Bazley's bounds for two particles on a sphere, with van der Waals repulsion

Two spin-½ fermions on the surface of a sphere in ℝ³ have H = −½(∇₁² + ∇₂²) + V, with V = 8/r⁶ along the chord r, for unit radius. E is the lowest level of symmetry ¹S, whose states are functions of r alone.

Bounds are rounded outwards (lower ones down, upper ones up). Gaps come from the printed numbers.

Write the state as f(r) times the free state with orbital momenta 0 and 0. On f, H = K + V, and means ⟨…⟩ have the weight r on [0, 2]. Here Krᵏ = ¼k(k + 2) rᵏ − k² rᵏ⁻², so Kr² = −4 + 2r². ⟨Krᵏ⟩ = 0 gives ⟨r²⟩ = 2, ⟨r⁴⟩ = 16/3, ⟨r⁶⟩ = 16, ⟨r⁸⟩ = 256/5 and ⟨r¹⁰⟩ = 512/3.

K has eigenfunctions f₀ = 1 and f₁ = 1 − (1/2)r², at 0 and 2, and ⟨f₁²⟩ = ⟨1 − r² + (1/4)r⁴⟩ = 1 − 2 + 4/3 = 1/3. If P projects on the first n, Schwarz's inequality gives Bazley's V ≥ P(PV⁻¹P)⁻¹P. K plus this smaller operator is an n × n matrix with all other levels untouched, so its levels are lower bounds. V⁻¹ = r⁶/8 needs
⟨f₀|r⁶|f₀⟩ = ⟨r⁶⟩ = 16
⟨f₀|r⁶|f₁⟩ = ⟨r⁶ − (1/2)r⁸⟩ = 16 − 128/5 = −48/5
⟨f₁|r⁶|f₁⟩ = ⟨r⁶ − r⁸ + (1/4)r¹⁰⟩ = 16 − 256/5 + 128/3 = 112/15.
Normalized, V⁻¹ ≈ [[2.000, −2.078], [−2.078, 2.800]], which is inverted before rounding.
n = 1 gives the level 8/16 ≈ 0.500 < 2, so E ≥ 0.500.
For n = 2, inverting and adding K gives [[2.188, 1.624], [1.624, 3.563]], with lowest eigenvalue 2.8755 − √(0.6875² + 1.624²) ≈ 1.112 < 6, so E ≥ 1.111.

Against the weight's r, ⟨r⁻⁶⟩ diverges, so first-order theory gives no upper bound. Here are the bounds on E, with gaps relative to V's shift of this level, about 1.16.
n | lower | below the final upper bound
1 | 0.500 | 57%
2 | 1.111 | 4.5%
4 | 1.135 | 2.4%
8 | 1.16231 | 0.052%
16 | 1.1629101 | 0.00058%
32 | 1.1629168557 | 4.0×10⁻⁷%
Inner projections and Rayleigh–Ritz on 24 powers of r, odd ones included and the trial ones starting at r³ (0.24 s), give 1.1629168522 ≤ E ≤ 1.1629168603. Altogether 1.1629168557 ≤ E ≤ 1.1629168603.